Weighted clusters for the mixed-spin (1/2, 1) Heisenberg model on a bond-depleted square lattice, J = (1, 0.6, 0.3, 0.4)

Spins 1/2 (A, B and D sites) and 1 (C sites) sit on an infinite square lattice with 1/4 of its bonds removed. Its 2D cell has six sites (A, B1, B2, C1, C2, D), and D(1,0) is D shifted by (1,0) cells. Each cell's nine bonds form four symmetry classes:
class 1, J₁ = 1: A–D, A–D(1,0) (making chains)
class 2, J₂ = 0.6: B1–C1, B1–C1(1,0), B2–C2, B2–C2(1,0) (making chains)
class 3, J₃ = 0.3: A–B1, A–B2 (making three-site paths)
class 4, J₄ = 0.4: C1–C2(0,−1) (making dimers)
H = Σ J Sᵢ·Sⱼ counts each bond once, with ħ = 1. Bound the ground-state energy per site, e.

Bounds are rounded outwards (lower ones down, upper ones up). Gaps and percentages come from the printed numbers.

Let c₁, c₂, c₃, c₄ be the means of ⟨S·S⟩ over each class. Then e = (1/3)c₁ + 0.4 c₂ + 0.1 c₃ + (1/15)c₄. Adding angular momenta shows 2c₁ ≥ −1 on a two-arm star (A, D, D(1,0)), 2c₂ ≥ −3/2 on a two-arm star (B1, C1, C1(1,0)), 2c₁ + c₃ ≥ −5/4 on a three-arm star (A, B1, D, D(1,0)) and 2c₂ + c₄ ≥ −3 on a three-arm star (C1, B1, B1(−1,0), C2(0,−1)). Multiplying by 1/15, 2/15, 0.1 and 1/15 and summing gives e ≥ −0.5917.

Any state bounds e from above. These repeat a unit along the given cell vectors, perhaps with commuting or disjoint gates on top, so that interval arithmetic can evaluate them on the infinite lattice.
optimized unit | repeated by | e ≤
twelve unentangled spins | (1,0) (0,2) | −0.375 + 10⁻⁶
twelve spins with 18 commuting gates exp(−iθSᶻSᶻ), one a bond, in local axes | (1,0) (0,2) | −0.4952
two 12-site clusters | (2,0) (0,2) | −0.4875 + 10⁻⁶
two 12-site clusters joined by two 4-site, three 3-site and one 2-site gate | (2,0) (1,−2) | −0.5155

For Anderson's cluster bound, spread one cell's total couplings, 2 for c₁, 2.4 for c₂, 0.6 for c₃ and 0.4 for c₄, over the matching terms in a cluster, to make an operator W. Averaged over its symmetry copies, ⟨W⟩ = 6e in the ground state, so e ≥ λ/6 for its lowest eigenvalue λ. The weights can be tuned, and other terms added with weights that cancel over equivalent places, since neither changes that average. These are five of 30 clusters tried with tuned weights, each the best trade-off of bound and simplicity in its size range, except V, picked as a weaker contrast:
I, C1 with its three neighbours and three further sites: C1, C2(0,−1), B1, B1(−1,0), A, A(−1,0), D
II, a class-2 bond with its four neighbours and two further sites: B1, C1, A, C2(0,−1), B1(−1,0), C1(1,0), D, D(1,0)
III, C1 with its three neighbours and seven further sites: C1, C2(0,−1), B1, B1(−1,0), A, A(−1,0), D, C1(1,0), C1(−1,0), D(1,0), D(−1,0)
IV, B1 with its three neighbours and eight further sites: B1, A, B2, C1, C1(1,0), C2(0,−1), C2(1,−1), B2(0,−1), D, D(1,0), B1(1,0), B1(−1,0)
V, a class-4 bond with its four neighbours and six further sites: C1, C2(0,−1), B1, B1(−1,0), B2(0,−1), B2(−1,−1), A, A(−1,0), A(0,−1), A(−1,−1), D, D(0,−1)

The table has certified lower bounds on e, with the number of free weights in brackets. The gap is from a row's best bound to the best trial state's energy, relative to that energy's magnitude, 0.5155.
cluster | sites | bonds by class | equal weights | tuned weights | added pair terms | added four-site terms | gap | seconds
I | 7 | 2+2+2+1 | −0.6161 | none free | none free | none free | 20% | <0.1
II | 8 | 2+3+1+1 | −0.5852 | −0.5732 (3) | −0.5719 (9) | −0.5719 (35) | 11% | 0.7
III | 11 | 4+4+2+1 | −0.5671 | −0.5541 (2) | −0.5500 (6) | −0.5499 (26) | 6.7% | 3
IV | 12 | 2+6+2+2 | −0.5687 | −0.5562 (3) | −0.5516 (9) | not run | 7.0% | 3
V | 12 | 4+4+4+1 | −0.6061 | none free | none free | none free | 18% | 0.2
On III, tuned weights close 25% of the gap from −0.5671, added pair terms 7.9% and added four-site terms 0.19%. The 11 sites of III beat the 12 of V by 0.0562.

Number the sites of III from 1 to 11. Each row's terms share its weight evenly.
for | terms | equal weight | mean in a ground state of that W | tuned weight
c₁ | 5–7, 6–7 | 1 | −0.385 | 1.3
c₁ | 5–10, 6–11 | 1 | −0.566 | 0.7
c₂ | 1–3, 1–4 | 1.2 | −0.567 | 1.6
c₂ | 3–8, 4–9 | 1.2 | −0.846 | 0.8
c₃ | 3–5, 4–6 | 0.6 | −0.149 | 0.6
c₄ | 1–2 | 0.4 | −1.667 | 0.4
Equal weights let c₂ be −0.846 on 3–8 but −0.567 on the equivalent 1–3. Tuning gives these two terms the weights 0.40 and 0.80, and both means become −0.713 in a mixture of the tuned W's lowest states. For total Sᶻ = 1/2, 3/2, 5/2, 7/2, 9/2, W's lowest levels are −3.3247, −3.2824, −3.1177, −2.8149, −2.3464, and no other sector goes below the least of them. With these rounded weights, interval Cholesky factorization proves W ≥ −3.3247, so e ≥ −0.5542. The table's −0.5541 comes from a separate certificate, with the weights tuned to seven decimals.

That optimum still tells apart operators that the lattice makes equivalent. Added terms equalize the set below, the best of up to four tried, using one of the four further free weights.
added terms | mean beforehand | weight
S·S on 1–7 | −0.225 | 0.1
S·S on 8–10, 9–11 | −0.544 | −0.1
The six earlier weights are now 1.34, 0.66, 1.56, 0.84, 0.6, 0.4. With this rounding, W ≥ −3.3004, so e ≥ −0.5501, a gain of 0.0041. The table's −0.5500 comes from a separate certificate, with all six free weights tuned to seven decimals.

The best lower bound is the table's entry for III with added four-site terms, whose certificate isn't printed. So −0.5499 ≤ e ≤ −0.5155, which is 0.1405 to 0.1749 below the unentangled state's −0.375. Quantum Monte Carlo on 960 sites at temperature 1/20 gives an uncertified −0.5221 ± 0.0001, 81% of the way from the lower bound to the upper.
uncertified mean | optimum of cluster III | best trial state | difference × coefficient in e
c₁ | −0.4570 | −0.4307 | 0.0088
c₂ | −0.7127 | −0.6787 | 0.0136
c₃ | −0.1399 | −0.1372 | 0.0003
c₄ | −1.4764 | −1.3022 | 0.0116
The last column adds up to 0.0343, which differs from cluster III's gap of 0.0344 owing to rounding.

Retuning cluster III, without added terms, at other values of J₄ gives these bounds, beside its uncertified means:
J₄ | e ≥ | c₁ | c₂ | c₃ | c₄
−0.2 | −0.4895 | −0.46 | −0.73 | −0.16 | 0.87
0 | −0.4621 | −0.46 | −0.73 | −0.16 | −0.61
0.2 | −0.5057 | −0.46 | −0.72 | −0.16 | −1.40
0.6 | −0.6046 | −0.46 | −0.70 | −0.17 | −1.54
0.8 | −0.6565 | −0.46 | −0.69 | −0.18 | −1.57
1.2 | −0.7631 | −0.45 | −0.67 | −0.20 | −1.62
Used as a trial state at another J₄, the original ground state has energy e + ((1/6)c₄)(J₄ − 0.4), which can't be below that row's bound. Since e ≤ −0.5155, J₄ = 1.2 gives c₄ ≥ (−0.7631 + 0.5155)/(2/15) ≥ −1.857 and J₄ = 0 gives c₄ ≤ (−0.4621 + 0.5155)/(−1/15) ≤ −0.801.